An image state outside a dielectric in a pressing field

The image charge is 0.5, so v = 0.125/z. In atomic units H = −½ d²/dz² + V on the continuum z > 0, with a hard wall at 0 and V = −v + 0.002z. Enclose E, the third level.

Bounds are rounded outwards (lower ones down, upper ones up), and coefficients so as to lower each tangent and raise the parabola; even an exact value may get a small safety margin. Gaps and percentages come from the printed numbers.

Since V ≥ −0.125/z, the Coulomb level with two nodes, n = 3, gives E ≥ −0.125²/(2·3²) = −1/1152. V is convex in 1/z, so it lies above its tangent at z = 15, 0.05999 − 0.5751/z. Hence E ≥ 0.05999 − 0.5751²/(2·3²) ≥ 0.04161. V is concave in z², so it lies below the parabola 0.01485 + 0.00004862z² that touches at z = 23. Its frequency is ω = √0.00009724, so E ≤ 0.01485 + 5.5ω ≤ 0.06909.

Some values, each from the unrounded v:
z | V | tangent | parabola
0.6 | −0.207 | −0.899 | 0.0149
2 | −0.0585 | −0.228 | 0.0150
5 | −0.0150 | −0.0550 | 0.0161
10 | 0.00750 | 0.00248 | 0.0197
20 | 0.0338 | 0.0312 | 0.0343
30 | 0.0558 | 0.0408 | 0.0586
50 | 0.0975 | 0.0485 | 0.136
100 | 0.199 | 0.0542 | 0.501

Temple's E ≥ ⟨H⟩ − variance/(ρ − ⟨H⟩) needs a floor ρ under all but three levels. The tangent at z = 19, with n = 4, gives 0.0759 − 0.8471²/(2·4²) ≥ 0.0534, which is below E. Counting nodes in a staircase below V gives ρ = 0.0763.

Lehmann's and Ritz's bounds from z (1 + (α − 0.125)z)exp(−αz), with a geometric sequence of α chosen afresh in each row. The moments (uncertified) are Ritz's, and the variance is that of the mixture with the highest Temple bound. Gaps are relative to the last ⟨v⟩.
functions | first α | ratio | ⟨z⟩ | ⟨v⟩ | variance | lower | upper | gap/⟨v⟩ | seconds, given the α
3 | 0.17 | 1.2 | 25.2 | 0.0111 | 1.8e-4 | 0.049 | 0.064 | 1.5 | 0.02
4 | 0.2 | 1.2 | 24.0 | 0.00976 | 5.1e-5 | 0.0578 | 0.0612 | 0.33 | 0.02
5 | 0.2 | 1.3 | 22.8 | 0.0101 | 3.3e-5 | 0.0584 | 0.0605 | 0.20 | 0.03
7 | 0.2 | 1.2 | 21.5 | 0.0104 | 7.3e-6 | 0.05943 | 0.05978 | 0.034 | 0.04
10 | 0.2 | 1.2 | 21.6 | 0.0103 | 2.0e-6 | 0.059698 | 0.059732 | 0.0033 | 0.05
14 | 0.09 | 1.2 | 21.6 | 0.0103 | 2.1e-8 | 0.0597176 | 0.0597188 | 1.2e-4 | 0.06
19 | 0.08 | 1.2 | 21.6 | 0.0103 | 1.9e-9 | 0.05971849 | 0.05971861 | 1.2e-5 | 0.09

So 0.05971849 ≤ E ≤ 0.05971861. Half of the variance comes from z < 18 with three functions, and from z < 29 with 19. Relative to ⟨v⟩, the earlier lower bounds fall short of the best upper one by 588% (Coulomb) and 176% (tangent).

Varying the pressing field:
the pressing field | tangent | parabola | lower | upper
0.0007 | 0.01893 | 0.03321 | 0.027492 | 0.027494
0.0014 | 0.032 | 0.05393 | 0.046054 | 0.046055
0.002 | 0.04161 | 0.06909 | 0.059718 | 0.059719
0.0028 | 0.0529 | 0.08713 | 0.076091 | 0.076093
0.0056 | 0.0873 | 0.1403 | 0.124485 | 0.124491